Magnetization steps of spins 1/2 and 1 on a centred wheel with 5 spokes

Sites 1…5 have spin s = 1; site 6 has spin s = 1/2. H = Σ J Sᵢ·Sⱼ over 10 bonds:
J = 2 on 1–2, 1–5, 2–3, 3–4, 4–5
J = 1 on 1–6, 2–6, 3–6, 4–6, 5–6
Bound the lowest energy E(S) of each total spin. With M the total Sᶻ, which M are provably the ground state's in H − hM?

Bounds on E(S) are rounded outwards (lower ones down, upper ones up), and the largest ε is rounded up. Gaps, steps and percentages come from the printed numbers.

The polarized state has E(11/2) = 5×2 + 5×0.5 = 12.5. A magnon Σ uᵢS⁻ᵢ lowers this by ε if εuᵢ = Σⱼ J sⱼ(uᵢ − uⱼ). Here Σⱼ J sⱼ is 4.5 on {1…5} and 5 on {6}, which leads to ε(ε − 11/2)(ε² − 11ε + 101/4)² = 0. The largest ε is the top root of ε² − 11ε + 101/4, just under 7.7361 (2-fold). With each spin split into 2s spins 1/2, magnons are bosons whose hard cores and SᶻSᶻ repulsion (J > 0) only raise the energy, so E(11/2 − k) ≥ 12.5 − 7.7361k, and ε is the saturation field.

For S = 7/2, split H − 8.5M into solvable pieces, whose minima add up to a lower bound. S(A) sums the spins on the sites A, and a ⊗ b → c gives the sizes of two spins and of their sum. M′ is a piece's own M:
  1.5 S₁·S₂ − 3M′ is least at 1 ⊗ 1 → 1: 1.5×(−1) − 3×1 = −4.5; likewise S₁·S₅, S₂·S₃, S₃·S₄ and S₄·S₅
  0.25 S(1,2,6)² − 1.25M′ is least at spin 3/2: 0.25×3.75 − 1.25×(3/2) = −0.9375; likewise S(1,5,6)², S(2,3,6)², S(3,4,6)² and S(4,5,6)²
Bonds in several pieces get their full J: 1.5 + 0.5 = 2 on 1–2; 2×0.5 = 1 on 1–6 (and bonds equivalent by symmetry). The pieces' fields total 2×3 + 2×1.25 = 8.5 on 1…5; 5×1.25 = 6.25 on 6. The field missing on single spins costs at most 2.25×(1/2) = 1.125. Subtract the squares' s(s+1) terms, 5.9375. The sum is −5×4.5 − 5×0.9375 − 1.125 − 5.9375 = −34.25, so at M = S, E(S) ≥ −34.25 + 8.5S.

A moment bound minimizes ⟨H⟩ requiring only ⟨O†O⟩ ≥ 0 for spin polynomials O of a given degree (at degree 3, scalars and vectors on connected sites), and that S² acts as S(S+1) in the moments used. From degree 2 it also uses two facts about a sector's lowest state: ⟨[H, Sᵢ·Sⱼ×Sₖ]⟩ = 0, and ⟨[O, [H, O]]⟩ ≥ 0 for O = Σ c Sᵢ·Sⱼ. At S = 7/2 the sizes are 3 (<0.1 s), 18 (<0.1 s) and 54 (<0.1 s) moments. Certified bounds on E(S), with the pieces retuned for each S:
S | multiplets | magnons ≥ | pieces ≥ | degree 1 ≥ | degree 2 ≥ | degree 3 ≥ | trial ≤
9/2 | 5 | 4.763 | 4.000 | −0.406 | 4.223 | 4.762 | 4.764
7/2 | 14 | −2.973 | −4.500 | −6.528 | −2.493 | −1.940 | −1.736
5/2 | 25 | −10.709 | −11.000 | −11.202 | −7.662 | −7.232 | −6.841
3/2 | 30 | −18.445 | −15.313 | −14.425 | −11.166 | −10.936 | −10.633
1/2 | 21 | −26.181 | −16.250 | −16.181 | −13.108 | −13.063 | −13.062

Relative to the spectrum's width, about 12.5 + 13.062 = 25.562, the worst gaps to the trial energies are 51% for magnons (at S = 1/2), 18% for pieces (at S = 3/2), 20% for degree 1 (at S = 9/2), 3.2% for degree 2 (at S = 5/2) and 1.5% for degree 3 (at S = 5/2).

M = S is lowest wherever its trial energy − hS is below the lower bound − hS′ of every other spin S′. That proves these steps below saturation:
  M = 1/2 between h = 0 and −10.936 + 13.062 = 2.126
  M = 3/2 between h = −10.633 + 13.063 = 2.43 and −7.232 + 10.633 = 3.401
  M = 5/2 between h = −6.841 + 10.936 = 4.095 and −1.94 + 6.841 = 4.901
  M = 7/2 between h = −1.736 + 7.232 = 5.496 and 4.763 + 1.736 = 6.499
  M = 9/2 between h = 4.764 + 1.94 = 6.704 and 12.5 − 4.764 = 7.736
The widest of these, at 1/11 of the full M, spans 27% of the saturation field.